Replacing the long-range repulsion in divinyl ether by a short-range lower bound

The molecule is C₄H₆O, with the SMILES C=COC=C. Its five heavy atoms, numbered in that order, have one π orbital each, and the four bonds are 1–2–3–4–5. The Hamiltonian is H = −t Σ hᵢⱼ + Σ εᵢnᵢ + U Σ nᵢ↑nᵢ↓ + Σ Vᵢⱼ(nᵢ − zᵢ)(nⱼ − zⱼ), where hᵢⱼ = Σσ (c†ᵢσ cⱼσ + h.c.) hops along a bond. Here t = 2.4 eV and U = 8 eV. The site energy εᵢ is −10 eV on oxygen 3, and 0 elsewhere. The core charge zᵢ is 2 on atom 3, and 1 elsewhere. The geometry is idealized as flat, with bonds of 1.4 Å and 120° angles; 1–2–3–4 and 2–3–4–5 are trans. The last sum has each pair of atoms once. At r Å apart, Vᵢⱼ is the screened form U/(2√(1 + 0.6117r²)) rounded to 0.01 eV, which at the shortest distances gives 2.70 eV at 1.40 Å, 1.87 eV at 2.42 Å and 1.31 eV at 3.70 Å.

E₀ is the lowest energy of this finite Pariser–Parr–Pople model with six π electrons. How much of the repulsion can a short-range model keep, while staying below it as an operator?

Bounds are rounded outwards (lower ones down, upper ones up), and the uniform repulsion W is rounded down. Errors come from the printed numbers.

Up to one-body terms the repulsion is ½Σᵢⱼ Vᵢⱼnᵢnⱼ, with Vᵢᵢ = U. Its rows for inequivalent atoms are:
atom 1: 8.00, 2.70, 1.87, 1.31, 1.02
atom 2: 2.70, 8.00, 2.70, 1.87, 1.31
atom 3: 1.87, 2.70, 8.00, 2.70, 1.87

Put xᵢ = nᵢ − ρᵢ, with ρ = (1.06, 1.01, 1.86, 1.01, 1.06) rounded from the symmetry-averaged density of H's numerical ground state, so that Σxᵢ = 0; all eigenvalues below are on such neutral vectors. If V − W is positive semidefinite on them, dropping ½x·(V − W)x can only lower the energy. This is Onsager's argument, and it leaves the repulsion W and a one-body potential. The simpler model's ground state, tried in the full H, also gives an upper bound. A uniform on-site W can be as large as V's least eigenvalue, 4.883 eV, whose charge pattern is (0.20, −0.51, 0.63, −0.51, 0.20). With W = 4.88 eV, the dropped term's mean in H's numerical ground state is spread over V's eigenvectors as follows.

eigenvalue v | ⟨x²⟩ along it | ½(v − 4.88)⟨x²⟩
4.883 | 0.3721 | 0.001
5.101 | 0.5229 | 0.058
5.987 | 0.3077 | 0.170
8.009 | 0.0487 | 0.076

A small semidefinite program then chooses, for each of two ranges, a W that is positive semidefinite on neutral vectors and makes that mean nearly least, and V − W ⪰ 0 is checked exactly after rounding. The table has one entry of each symmetry class where some W isn't 0.

atom or pair | V | W on-site | W up to one bond
1 | 8.00 | 5.73 | 6.97
2 | 8.00 | 4.58 | 6.12
3 | 8.00 | 5.11 | 5.13
1–2 | 2.70 | 0 | 1.39
2–3 | 2.70 | 0 | 0.34

Each interacting model's energy is certified by Cholesky factorization in every spin sector, in about 0.01 s. The best determinant found, which breaks spin symmetry with |n↑ − n↓| up to 0.39, gives −17.808 eV, which is 1.207 eV above the last row's upper bound. Errors are measured from that bound, as shares of this correlation energy.

W | largest eigenvalue of V − W | dropped term's mean in H's state | Σ⟨nᵢ↑nᵢ↓⟩ in the simpler model | E₀ ≥ | E₀ ≤ | lower bound's error
none (Hartree) | 8.01 | 3.358 | 1.88 | −23.707 | −17.501 | 389%
uniform on-site | 3.13 | 0.305 | 1.53 | −19.338 | −18.997 | 27%
on-site | 2.80 | 0.151 | 1.51 | −19.175 | −19.007 | 13%
up to one bond | 0.29 | 0.075 | 1.51 | −19.092 | −19.014 | 6.4%
all of V | 0.00 | 0.000 | 1.50 | −19.016 | −19.015 | –

Cutting V off in the fluctuations x, while keeping the one-body potential, isn't safe. Taking U alone or U and the bonds' Vᵢⱼ as W leaves least eigenvalues of −3.12 and −2.82 eV in V − W, and gives energies of about −17.605 and −18.957 eV, both above E₀.